Ground state of 17 particles with the inverse-cube repulsion 1/r³ in a 3D quartic trap

17 identical classical particles move in 3 dimensions, each with the energy U = ρ⁴/4 at distance ρ from the centre. Each of the 136 pairs adds v = 1/r³, with r the straight-line distance. Enclose the lowest energy E₀ over all configurations.

Bounds are rounded outwards (lower ones down, upper ones up). Gaps come from the printed bounds.

The tangent in r² at r = 1.95 gives v ≥ 0.33716 − 0.053201r² (rounded outwards). As Σ_pairs r² ≤ 17 Σρ², each particle is left with U − 0.904417ρ² ≥ −0.81798, and E₀ ≥ 31.9.

The best of 600 numerical descents (point group T), with its particles grouped by ρ, and with distances and energies from the unrounded positions:
particles | ρ | nearest r | ΣU | Σv within
1 | 0 | 1.47 | 0 | 0
16 | 1.47 to 1.5 | 1.24 to 1.42 | 19.913 | 21.745
Pairs between rows add 4.805. The total, verified and rounded up, gives E₀ ≤ 46.47.

Let K(x, x′) = Σ_m K_m(ρ, ρ′) P_m(cos γ), with Legendre polynomials of the angle γ at the centre. If each K_m is a positive semidefinite form in a few functions of ρ, then Σ_ij K, with i = j included, is a sum of squares. Subtracting it and sharing the one-body terms among the pairs gives E₀ ≥ 136 min [v − 2K(x, x′) + W(x) + W(x′)] with W = [U − K(x, x)]/16. With functions adapted to the trial configuration above, a semidefinite program picks K at sampled positions, and the minimum is then bounded rigorously on small cells, and far out by the growth of U. Its dual, the relaxed optimum, is a pair distribution that no configuration need have. The table gives its (uncertified) particle count and mean ρ in zones cut midway between the rows above, omitting zones with under 0.01 and merging neighbours whose means nearly coincide. Gaps are relative to 17a|v′(a)| = 26.7, with a = 1.24 the median nearest distance.
functions for m = 0, 1, … | relaxed optimum | lower bound | gap | seconds
3 1 1 | 17 at 1.37 | 37.15 | 35% | 4.9
3 2 1 1 1 | 0.03 at 0.34, 16.97 at 1.39 | 43.82 | 9.9% | 5.6
4 3 2 2 1 1 1 | 0.7 at ≈0, 16.3 at 1.48 | 46.13 | 1.3% | 5.3
5 4 3 3 2 2 1 1 | 0.95 at 0.01, 16.05 at 1.49 | 46.15 | 1.2% | 5.8
6 4 4 3 3 2 2 2 1 1 1 0 1 | 1 at ≈0, 16 at 1.49 | 46.22 | 0.94% | 9.1

A harmonic costs nothing on a thin shell where its own sum vanishes. On the trial's largest row, the unrounded angles give Σ_ij P_m(cos γ) = 0, 0, 0.38, 0.1, 0, 9.81, 71.99, 15.14, 1.86, 1.06, 1.25, 37.68 for m = 1 to 12. Of the best kernel's gap of 0.25 (with shares from unrounded values), 26% is the trial's Σ_ij K, led by m = 3 (20%) and m = 9 (3%). Passing from sampled positions to whole cells loses 4%, and the rest is pairs above the minimum.

The number n of particles with ρ < 0.75 is 1 in the trial and 1 in the best kernel's relaxed optimum. Once n is fixed, pairs with two, one or no particles there can have separate minima. For n = 1 a new kernel gives 16 × 0.3662 + 120 × 0.33638 ≥ 46.22. One more kernel is made for n = 0 and one for n = 2 to 17 together (21 s in all), and each n takes the best bound from any kernel, the earlier ones included:
n | E, at least
0 | 46.41
1 | 46.22
2 | 47.12
3 | 48.04
4 to 17 | 48.90
Bounds above 46.47 rule out all but n = 0 and 1 for a ground state. In all, 46.22 ≤ E₀ ≤ 46.47, a gap of 0.94% against the tangent's 55%.